Anticommuting sets for the transverse-field Ising model on an infinite chain with third-neighbour bonds

Each site has a spin ½ with Pauli matrices X, Y, Z, and a string is a product of these. H is the sum of h over all shifts of the site numbers. Enclose the ground-state energy per site, e₀, for
  (a) h = −Z₁Z₂ − Z₁Z₄ − 4X₁
  (b) h = 2Z₁Z₂ + 2Z₁Z₄ − X₁

Bounds are rounded outwards (lower ones down, upper ones up). Percentages come from the rounded numbers as printed.

(a) Giving each term its own lowest eigenvalue, e₀ ≥ −6. After averaging the state over shifts, a string and its shifts have the same mean. These terms anticommute:
  Z₁Z₂ with X₁, X₂
  Z₁Z₄ with X₁, X₄
A sum Σ aP of mutually anticommuting strings squares to Σ a², so it is at least −√(Σ a²). Splitting the terms into such groups,
  −4X₁ − Z₁Z₂ ≥ −√(16 + 1) = −√17
  −Z₁Z₄ ≥ −1
and e₀ ≥ −1 − √17 ≥ −5.1232.

Putting a = ⟨P⟩ gives Σ⟨P⟩² ≤ 1 on any such set. These inequalities can be added with weights, even where the sets overlap. The weighted sets
  1 × {Z₁Z₂, X₁}
  1 × {Z₁Z₄, X₁}
add up to ⟨Z₁Z₂⟩² + ⟨Z₁Z₄⟩² + 2⟨X₁⟩² ≤ 2. By Cauchy–Schwarz, with each squared coupling divided by its coefficient in that sum,
  ⟨h⟩² ≤ 2·(1 + 1 + 16/2) = 20,
so e₀ ≥ −2√5 ≥ −4.4722.

For an upper bound, take the state (unnormalized, with Z = 1 on ↑), repeated every two sites:
  3|↑↑⟩ + 3|↑↓⟩ + 3|↓↑⟩ + 4|↓↓⟩ on sites 2 and 5, with ⟨X₂⟩ = ⟨X₅⟩ = 42/43, ⟨Z₂⟩ = ⟨Z₅⟩ = −7/43, ⟨Z₂Z₅⟩ = 7/43
A term's mean is the product of its parts' means in the blocks. The terms of h and of its shift by 1 give e₀ ≤ [−(−7/43)·(−7/43) − (−7/43)·(−7/43) − 4·(42/43) − (−7/43)·(−7/43) − 7/43 − 4·(42/43)]/2 = −7448/1849 ≤ −4.0281.

Hence −4.4722 ≤ e₀ ≤ −4.0281, a gap of 11% of the trial energy's depth below the spectrum's mean (at 0). A ring of 12 sites gives −4.144 (uncertified).

(b) Term by term, e₀ ≥ −5. Grouping the terms,
  −X₁ + 2Z₁Z₂ ≥ −√(1 + 4) = −√5
  2Z₁Z₄ ≥ −2
and e₀ ≥ −2 − √5 ≥ −4.2361.

The weighted sets
  1 × {Z₁Z₂, X₁}
  1 × {Z₁Z₄, X₁}
add up to ⟨Z₁Z₂⟩² + ⟨Z₁Z₄⟩² + 2⟨X₁⟩² ≤ 2. By Cauchy–Schwarz,
  ⟨h⟩² ≤ 2·(4 + 4 + 1/2) = 17,
so e₀ ≥ −√17 ≥ −4.1232.

For an upper bound, take the uniform mixture with Z₁Z₂ = Z₂Z₃ = −1, repeated every two sites. Only products of the fixed strings have nonzero means, so ⟨Z₁Z₄⟩ = ⟨Z₂Z₅⟩ = −1, ⟨X₁⟩ = ⟨X₂⟩ = 0. The terms of h and of its shift by 1 give e₀ ≤ [2·(−1) + 2·(−1) + 2·(−1) + 2·(−1)]/2 = −4.

Hence −4.1232 ≤ e₀ ≤ −4, a gap of 3.1% of the trial energy's depth below the spectrum's mean (at 0). A ring of 12 sites gives −4.063.